Band bottom of a rectangular array of quantum dots with plane group pg

A particle in the infinite continuum has H = −∇²/(4π²) + V. The cell is spanned by perpendicular vectors of lengths 1 and 0.8. With centres in fractional coordinates, V = −15 in discs of radius 0.09 centred at (0.45, 0.45) and (0.55, 0.95); V = −30 in discs of radius 0.19 centred at (0, 0) and (0, 1/2); and V = 0 elsewhere. Bound its least energy E₀.

Bounds are rounded outwards (lower ones down, upper ones up), and each term in a sum's upper bound is rounded up. Percentage widths come from the printed numbers.

The discs fill f = 2×π×0.09²/0.8 ≈ 0.063617 and 2×π×0.19²/0.8 ≈ 0.283529 of the cell. So ⟨V⟩ ≈ −9.4601, its variance is σ² ≈ 179.996, and −30 ≤ E₀ ≤ −9.46. Wave vectors are listed in the reciprocal basis, so exp(2πi G·r) is periodic for integers G = (h, j), and |G|² = h² + 1.5625j². The ground state is periodic, and every wave but the constant has kinetic energy t = |G|² ≥ 1. Temple's bound fails, since 1 − 30 doesn't exceed ⟨V⟩. Capping all those t at 1 lowers H to 1 + V minus the projector on the constant. So E is a lower bound if 1 + V − E is positive, with harmonic mean at least 1. At E = −29.3 that mean is 1/(0.063617/15.3 + 0.283529/0.3 + 0.652854/30.3) ≈ 1.030.

The Fourier coefficients are V(G) = Σ V f F S, where F = 2J₁(x)/x at x = 2π|G| × radius, and S is the mean of exp(−2πi G·r) over the centres. Let w sum |V(G)|² over a set of equivalent G, so that by Parseval the w total σ². Among the first shells, it vanishes for (0, 1). Off the constant, H ≥ t − 30, so by the Schur complement any E below −29 with Σ w/(t − 30 − E) ≤ ⟨V⟩ − E is a lower bound. Try E = −34.14, with F and w calculated from unrounded values:

G | count | t | x | F | S | w | w/(t + 4.14) ≤
(1, 0) | 2 | 1 | 0.57, 1.19 | 0.961, 0.832 | −0.951, 1 | 77.033 | 14.987
(1, 1) | 4 | 2.5625 | 0.91, 1.91 | 0.901, 0.608 | −0.095 + 0.294i, 0 | 0.2824 | 0.043
(2, 0) | 2 | 4 | 1.13, 2.39 | 0.848, 0.438 | 0.809, 1 | 38.369 | 4.714
(2, 1) | 4 | 5.5625 | 1.33, 2.82 | 0.794, 0.287 | 0.182 − 0.559i, 0 | 0.7924 | 0.082
(0, 2) | 2 | 6.25 | 1.41, 2.98 | 0.770, 0.231 | 0.809 + 0.588i, 1 | 13.480 | 1.298
(1, 2) | 4 | 7.25 | 1.52, 3.21 | 0.737, 0.159 | −0.769 − 0.559i, 1 | 3.251 | 0.286
(3, 0) | 2 | 9 | 1.70, 3.58 | 0.681, 0.058 | −0.588, 1 | 0.0235 | 0.002

The remaining 46.765, or 26% of σ², has t ≥ 10.25 and adds at most 3.250. The total, 24.662, is under ⟨V⟩ − E ≥ 24.679, so E₀ ≥ −34.14, which is worse than −29.3, and even than min V.

Now keep all waves below t = Λ, and write [g] for a function's matrix in them. Schur's bound subtracts ([V²] − [V]²)/(Λ − 30 − E) from [V]. Capping the kinetic energy at Λ replaces [V] by [1/(Λ + V − E)]⁻¹ − Λ + E, since a positive g is at least [1/g]⁻¹. Either way, E is a lower bound if t plus that matrix has no eigenvalue below E.

waves | Λ | Ritz (upper) | Schur | capped | width/(⟨V⟩ − E₀) | time
1 | 1 | −9.46 | −35.83 | −29.30 | 112% | 6 ms
9 | 4 | −22.46 | −37.17 | −28.43 | 34% | 8 ms
23 | 10.25 | −26.47 | −32.67 | −27.80 | 7.5% | 9 ms
71 | 29 | −27.04 | −27.79 | −27.39 | 2.0% | 25 ms
199 | 80.6 | −27.149 | −27.253 | −27.233 | 0.47% | 0.2 s
603 | 239 | −27.171 | −27.191 | −27.189 | 0.10% | 2.0 s

So −27.189 ≤ E₀ ≤ −27.171. From 71 waves on, the width falls about as Λ^−1.4. The Ritz state has kinetic energy 2.2, and 1.2×10⁻⁵% and 98% of its weight in the two sets of discs, which fill 6.4% and 28%.

Second-order perturbation theory has Σw/t ≈ 77.0330 + 0.1102 + 9.5923 + 0.1425 + 2.1568 + 0.4484 + 0.0026, plus at most 4.563. Its energy, in [−103.51, −98.94], is provably too low.

At other strengths:

V scaled by | ⟨V⟩ | capped, one wave | E₀ from 199 waves
−1 | 9.46 | 0.33 | [1.335, 1.363]
0.25 | −2.37 | −6.82 | [−5.675, −5.658]
1 | −9.46 | −29.30 | [−27.233, −27.149]
4 | −37.84 | −119.29 | [−116.69, −116.46]